Ground state of a quantum graph with one independent loop and four Dirichlet ends

The wires are AB, AC, CE, FG, AO, EO, FO of length 1; CD, CF, EG, GO of length 2. On each, the Hamiltonian is −d²/dx². At an end marked O, ψ = 0. At the vertices A to G, ψ is continuous and its outgoing slopes add up to zero. Bound the lowest level λ₁.

Bounds are rounded outwards (lower ones down, upper ones up), and the tabulated energies are rounded up. Gaps come from the printed bounds.

The total length is 15, and cutting AB or CD would isolate a part from O, so rearrangement onto an interval with one free end gives λ₁ ≥ π²/900 ≥ 0.0109.

The torsion function w solves −w″ = 1. Its vertex values, named after the vertices, obey Σ(own − neighbour's)/ℓ = Σℓ/2, summed over a vertex's wires, of lengths ℓ:

6A − 2B − 2C = 3
−2A + 2B = 1
−2A + 6C − D − 2E − F = 6
−C + D = 2
−2C + 5E − G = 4
−C + 5F − 2G = 4
−E − 2F + 4G = 5

So (A, B, C, D, E, F, G) = (136, 155, 196, 272, 138, 128, 146)/38.

wire | ℓ | w, with x from the first end | maximum | ∫w | ∫w²
AB | 1 | 68/19 + x − x²/2 | 155/38 at B | 3.912 | 15.328
AC | 1 | 68/19 + 79x/38 − x²/2 | 98/19 at C | 4.452 | 20.027
CD | 2 | 98/19 + 2x − x²/2 | 136/19 at D | 12.982 | 84.983
CE | 1 | 98/19 − 39x/38 − x²/2 | 98/19 at C | 4.478 | 20.249
CF | 2 | 98/19 + 2x/19 − x²/2 | 5.163 at x = 2/19 | 9.193 | 42.834
EG | 2 | 69/19 + 21x/19 − x²/2 | 4.242 at x = 21/19 | 8.140 | 33.184
FG | 1 | 64/19 + 37x/38 − x²/2 | 3.842 at x = 37/38 | 3.689 | 13.626
AO | 1 | 68/19 − 117x/38 − x²/2 | 68/19 at A | 1.873 | 4.576
EO | 1 | 69/19 − 119x/38 − x²/2 | 69/19 at E | 1.899 | 4.707
FO | 1 | 64/19 − 109x/38 − x²/2 | 64/19 at F | 1.768 | 4.071
GO | 2 | 73/19 − 35x/38 − x²/2 | 73/19 at G | 4.509 | 12.669

For a positive function, the least value of −w″/w is a lower bound (Barta), so λ₁ ≥ 1/max w ≥ 0.1397. As a trial state, w gives λ₁ ≤ ∫w/∫w² ≈ 56.895/256.25, at most 0.2221.

Grounding one more vertex (ψ = 0 there) gives a lowest level of at most λ₂. The new torsion function peaks at 5.268 for A, 6.286 for B, 2.552 for C, 3.596 for D, 51/10 for E, 88/15 for F and 92/15 for G. With C grounded it has A = 1, B = 3/2, D = 2, E = 97/75, F = 134/75, G = 37/15 and peaks on EG, so Barta gives λ₂ ≥ 0.391.

With more digits, the energy of w is 56.8947/256.255 ≈ 0.22202, and its variance is 15/256.255 − 0.22202² ≈ 0.00924. Temple's bound is 0.22202 − 0.00924/(0.391 − 0.22202), so λ₁ ≥ 0.1673, above Barta's 0.1397. Each further step solves −v″ = w and replaces w by v. The table gives its energy and variance, and Temple's bound both with λ₂ ≥ 0.391 and with λ₂ ≥ 0.549, which an exact count of levels proves.

step | upper | variance | lower, with 0.391 | with 0.549 | smaller gap/upper | time so far
1 | 0.22203 | 0.00924 | 0.1673 | 0.1937 | 13% | <1 ms
2 | 0.21381 | 0.00044 | 0.2113 | 0.2124 | 0.66% | 2 ms
3 | 0.21275 | 6.2×10⁻⁵ | 0.21240 | 0.21256 | 0.089% | 4 ms
4 | 0.21259571 | 9.0×10⁻⁶ | 0.212545 | 0.212568 | 0.013% | 7 ms